The lowest level of charges 7 and 6 in a plane at R = 0.056, by local energies

In atomic units and in the 2D continuum, one electron has h = −∇²/2 − 7/r₁ − 6/r₂, with the two centres fixed 0.056 apart. Bound its lowest energy E.

Final and intermediate bounds are rounded outwards (lower ones down, upper ones up), with their coefficients and those of P rounded in the safe direction. Gaps come from the printed bounds.

1. The united atom. Giving the centres 7/13 and 6/13 of the kinetic energy makes h an average of two atoms of charge 13, whose lowest level here has n = 1/2: E ≥ −13²/(1/2) = −338.

2. Separation. Put ξ = (r₁ + r₂)/0.056, η = (r₂ − r₁)/0.056, x = (1 − η)/2 and ψ = (ξ + c)^σ·e^(βη − pξ)P(x), with σ = 0.728/(2p) − 1/2. Then hψ/ψ + 2p²/0.056² = (GP/P − f)/(2r₁r₂), where y = 1/(ξ + c),
f = σ[2pc + σ − 2(p(c² − 1) + c(σ − 1/2))y + (σ − 1)(c² − 1)y²] and GP = x(1 − x)(4(p² − β²)P + 4βP′ − P″) + (1 − 2x)((β − 0.056)P − (1/2)P′).
By Barta's inequality, P > 0 and GP ≥ P·max f prove that h is at least −2p²/R², with R the distance between the centres. P comes from the power series, and a polynomial is nonnegative on [0, 1] if its coefficients' running sums are.
At p = 0.617, σ = 0.728/1.234 − 1/2 ≈ 0.089951, and c = 1.2 gives f ≤ 0.1413 + 0.0397y − 0.0360y² ≤ 0.1520 for 0 < y ≤ 1/2.2.
With β = 0.1, P = 1 − 0.22x + 0.37x² has GP − 0.1520P = 0.002 + 0.000516x + 0.03443768x² + 0.54626604x³ − 0.54861972x⁴, with running sums 0.002, 0.002516, 0.03695368, 0.58321972, 0.0346.
So E ≥ −2·0.617²/0.056² ≥ −242.787.
At p = 0.602, σ = 0.728/1.204 − 1/2 ≈ 0.10465, and c = 1.23 gives f ≤ 0.16594 + 0.03716y − 0.04805y² ≤ 0.17313 for 0 < y ≤ 1/2.23.
With β = 0.1, P = 1 − 0.2583x + 0.3311x² − 0.0135x³ + 0.0286x⁴ has GP − 0.17313P = 0.00002 + 0.000050279x + 0.0001056442x² + 0.0004541254x³ + 0.0313012084x⁴ + 0.0110680336x⁵ − 0.0403150176x⁶, with running sums 0.00002, 0.000070279, 0.0001759232, 0.0006300486, 0.031931257, 0.0429992906, 0.002684273.
So E ≥ −2·0.602²/0.056² = −231.125.
At p = 0.6011, σ = 0.728/1.2022 − 1/2 ≈ 0.10556, and c = 1.23 gives f ≤ 0.16723 + 0.03734y − 0.04842y² ≤ 0.17443 for 0 < y ≤ 1/2.23.
With β = 0.2, P = 1 − 0.0609x + 0.2965x² + 0.0472x³ + 0.0311x⁴ + 0.0066x⁵ + 0.0019x⁶ has GP − 0.17443P = 0.00002 + 0.000018027x + 0.000078018244x² + 0.000812505816x³ + 0.000378516388x⁴ − 0.000670723924x⁵ + 0.01767190442x⁶ − 0.015708038748x⁷ − 0.002442041196x⁸, with running sums 0.00002, 0.000038027, 0.000116045244, 0.00092855106, 0.001307067448, 0.000636343524, 0.018308247944, 0.002600209196, 0.000158168.
So E ≥ −2·0.6011²/0.056² ≥ −230.435.

3. The reverse inequality. If GP ≤ fP everywhere, ψ is a trial state with energy at most −2p²/0.056². With c = 1.23, p = 0.5972 gives f ≥ 0.172876 + 0.038109y − 0.050018y² ≥ 0.17287.
With β = 0.1, P = 1 − 0.25774x + 0.32366x² − 0.01417x³ + 0.02686x⁴ + 0.00085x⁵ + 0.00104x⁶ + 0.00005x⁷ has GP − 0.17287P = −0.0000096862x − 0.0000613613264x² + 0.000006224604x³ − 0.0000316473488x⁴ + 0.0000726240008x⁵ − 0.0003130660736x⁶ + 0.0002594888584x⁷ − 0.0015171254464x⁸ − 0.000069329568x⁹, with running sums 0, −0.0000096862, −0.0000710475264, −0.0000648229224, −0.0000964702712, −0.0000238462704, −0.000336912344, −0.0000774234856, −0.001594548932, −0.0016638785.
So E ≤ −2·0.5972²/0.056² ≤ −227.453.

Result: −230.435 ≤ E ≤ −227.453. Relative to the trial state's total binding, 227.453, the gaps are 48.6% (united atom), 6.7% (P of degree 2), 1.6% (P of degree 4) and 1.3% (P of degree 6). Numerical separation gives −230.232 (uncertified), 0.203 above the lower bound and 2.779 below the upper. At p = 0.6011, the best functions of ξ and η would have max f ≈ 0.174255 and min GP/P ≈ 0.174792 (uncertified), where the proof has 0.17443 for both.
With the centres' own energy 42/0.056, the total lies between 519.565 and 522.547, at least 617.565 above the separated limit −98.

Second case. One electron has h = −∇²/2 − 7/r₁ − 6/r₂, with the two centres fixed 0.11 apart.

1. The united atom. As in the last case.

2. Separation. Put ξ = (r₁ + r₂)/0.11, η = (r₂ − r₁)/0.11, x = (1 − η)/2 and ψ = (ξ + c)^σ·e^(βη − pξ)P(x), with σ = 1.43/(2p) − 1/2. Then hψ/ψ + 2p²/0.11² = (GP/P − f)/(2r₁r₂), where y = 1/(ξ + c),
f = σ[2pc + σ − 2(p(c² − 1) + c(σ − 1/2))y + (σ − 1)(c² − 1)y²] and GP = x(1 − x)(4(p² − β²)P + 4βP′ − P″) + (1 − 2x)((β − 0.11)P − (1/2)P′).
At p = 1.15, σ = 1.43/2.3 − 1/2 ≈ 0.12174, and c = 1 gives f ≤ 0.295 + 0.093y ≤ 0.342 for 0 < y ≤ 1/2.
With β = 0.3, P = 1 − 0.4x + 1.2x² has GP − 0.342P = 0.048 + 0.1308x + 1.2276x² + 4.552x³ − 5.916x⁴, with running sums 0.048, 0.1788, 1.4064, 5.9584, 0.0424.
So E ≥ −2·1.15²/0.11² = −26450/121 ≥ −218.596.
At p = 1.051, σ = 1.43/2.102 − 1/2 ≈ 0.18030, and c = 1.1 gives f ≤ 0.4495 + 0.0473y − 0.0310y² ≤ 0.4650 for 0 < y ≤ 1/2.1.
With β = 0.2, P = 1 − 0.75x + x² − 0.2x³ + 0.24x⁴ has GP − 0.4650P = 0.009654x + 0.007793x² + 0.107207x³ − 0.0760848x⁴ + 1.06249776x⁵ − 1.02201696x⁶, with running sums 0, 0.009654, 0.017447, 0.124654, 0.0485692, 1.11106696, 0.08905.
So E ≥ −2·1.051²/0.11² ≥ −182.579.
At p = 1.0332, σ = 1.43/2.0664 − 1/2 ≈ 0.19202, and c = 1.12 gives f ≤ 0.48129 + 0.03153y − 0.03947y² ≤ 0.48759 for 0 < y ≤ 1/2.12.
With β = 0.2, P = 1 − 0.79518x + 0.93828x² − 0.22902x³ + 0.20961x⁴ − 0.0118x⁵ + 0.02293x⁶ has GP − 0.48759P = 0.0000005762x + 0.0000377699872x² + 0.0000857936016x³ − 0.000068698908x⁴ + 0.0000929921248x⁵ + 0.0657541774664x⁶ + 0.0285492111808x⁷ − 0.0942425054528x⁸, with running sums 0, 0.0000005762, 0.0000383461872, 0.0001241397888, 0.0000554408808, 0.0001484330056, 0.065902610472, 0.0944518216528, 0.0002093162.
So E ≥ −2·1.0332²/0.11² ≥ −176.447.

3. The reverse inequality. If GP ≤ fP everywhere, ψ is a trial state with energy at most −2p²/0.11². With c = 1.12, p = 1.0245 gives f ≥ 0.493324 + 0.030760y − 0.040383y² ≥ 0.49332.
With β = 0.2, P = 1 − 0.8066x + 0.9107x² − 0.2363x³ + 0.194x⁴ − 0.0167x⁵ + 0.0183x⁶ − 0.0009x⁷ has GP − 0.49332P = −0.00002 − 0.000261088x − 0.0004407706x² − 0.0004154467x³ − 0.000086027x⁴ + 0.0005393943x⁵ − 0.0008758467x⁶ + 0.001433023x⁷ − 0.0723352992x⁸ + 0.0036345609x⁹, with running sums −0.00002, −0.000281088, −0.0007218586, −0.0011373053, −0.0012233323, −0.000683938, −0.0015597847, −0.0001267617, −0.0724620609, −0.0688275.
So E ≤ −2·1.0245²/0.11² ≤ −173.487.

Result: −176.447 ≤ E ≤ −173.487. Relative to the trial state's total binding, 173.487, the gaps are 94.8% (united atom), 26.0% (P of degree 2), 5.2% (P of degree 4) and 1.7% (P of degree 6). Numerical separation gives −176.130 (uncertified). At p = 1.0332, the best functions of ξ and η would have max f ≈ 0.487457 and min GP/P ≈ 0.489510 (uncertified), where the proof has 0.48759 for both.
With the centres' own energy 42/0.11, the total lies between 205.371 and 208.332, at least 303.371 above the separated limit −98.

Third case. One electron has h = −∇²/2 − 7/r₁ − 6/r₂, with the two centres fixed 0.17 apart.

1. The united atom. As in the last case.

2. Separation. Put ξ = (r₁ + r₂)/0.17, η = (r₂ − r₁)/0.17, x = (1 − η)/2 and ψ = (ξ + c)^σ·e^(βη − pξ)P(x), with σ = 2.21/(2p) − 1/2. Then hψ/ψ + 2p²/0.17² = (GP/P − f)/(2r₁r₂), where y = 1/(ξ + c),
f = σ[2pc + σ − 2(p(c² − 1) + c(σ − 1/2))y + (σ − 1)(c² − 1)y²] and GP = x(1 − x)(4(p² − β²)P + 4βP′ − P″) + (1 − 2x)((β − 0.17)P − (1/2)P′).
At p = 1.7, σ = 2.21/3.4 − 1/2 = 0.15, and c = 1 gives f ≤ 0.54 + 0.11y ≤ 0.60 for 0 < y ≤ 1/2.
With β = 0.4, P = 1 − 0.8x + 2.9x² + 0.2x³ has GP − 0.60P = 0.03 − 0.024x + 0.299x² + 32.476x³ − 30.536x⁴ − 2.184x⁵, with running sums 0.03, 0.006, 0.305, 32.781, 2.245, 0.061.
So E ≥ −2·1.7²/0.17² = −200.
At p = 1.53, σ = 2.21/3.06 − 1/2 ≈ 0.22222, and c = 1 gives f ≤ 0.730 + 0.124y ≤ 0.792 for 0 < y ≤ 1/2.
With β = 0.5, P = 1 − 0.93x + 1.78x² − 0.04x³ + 0.98x⁴ has GP − 0.792P = 0.003 + 0.00326x + 0.049692x² + 0.069036x³ + 8.111888x⁴ + 0.044072x⁵ − 8.196328x⁶, with running sums 0.003, 0.00626, 0.055952, 0.124988, 8.236876, 8.280948, 0.08462.
So E ≥ −2·1.53²/0.17² = −162.
At p = 1.468, σ = 2.21/2.936 − 1/2 ≈ 0.25272, and c = 1.07 gives f ≤ 0.8579 + 0.0263y − 0.0273y² ≤ 0.8643 for 0 < y ≤ 1/2.07.
With β = 0.6, P = 1 − 0.869x + 1.247x² − 0.021x³ + 0.557x⁴ + 0.226x⁵ + 0.199x⁶ has GP − 0.8643P = 0.0002 + 0.0019027x + 0.002868476x² + 0.005983436x³ − 0.002806828x⁴ + 0.020723688x⁵ + 4.660202524x⁶ − 3.230602592x⁷ − 1.428839104x⁸, with running sums 0.0002, 0.0021027, 0.004971176, 0.010954612, 0.008147784, 0.028871472, 4.689073996, 1.458471404, 0.0296323.
So E ≥ −2·1.468²/0.17² ≥ −149.14.

3. The reverse inequality. If GP ≤ fP everywhere, ψ is a trial state with energy at most −2p²/0.17². With c = 1.07, p = 1.426 gives f ≥ 0.91444 + 0.01882y − 0.02889y² ≥ 0.9144.
With β = 0.6, P = 1 − 0.968x + 1.004x² − 0.222x³ + 0.288x⁴ + 0.036x⁵ + 0.052x⁶ + 0.01x⁷ has GP − 0.9144P = −0.0004 − 0.0003968x − 0.004060672x² − 0.003124512x³ + 0.005886496x⁴ − 0.00002736x⁵ − 0.009212608x⁶ − 0.033261536x⁷ − 0.457743968x⁸ − 0.06693904x⁹, with running sums −0.0004, −0.0007968, −0.004857472, −0.007981984, −0.002095488, −0.002122848, −0.011335456, −0.044596992, −0.50234096, −0.56928.
So E ≤ −2·1.426²/0.17² ≤ −140.72.

Result: −149.14 ≤ E ≤ −140.72. Relative to the trial state's total binding, 140.72, the gaps are 140% (united atom), 42.1% (P of degree 3), 15.1% (P of degree 4) and 6.0% (P of degree 6). Numerical separation gives −145.45 (uncertified). At p = 1.468, the best functions of ξ and η would have max f ≈ 0.86403 and min GP/P ≈ 0.90646 (uncertified), where the proof has 0.8643 for both.
With the centres' own energy 42/0.17, the total lies between 97.91 and 106.34, at least 195.91 above the separated limit −98.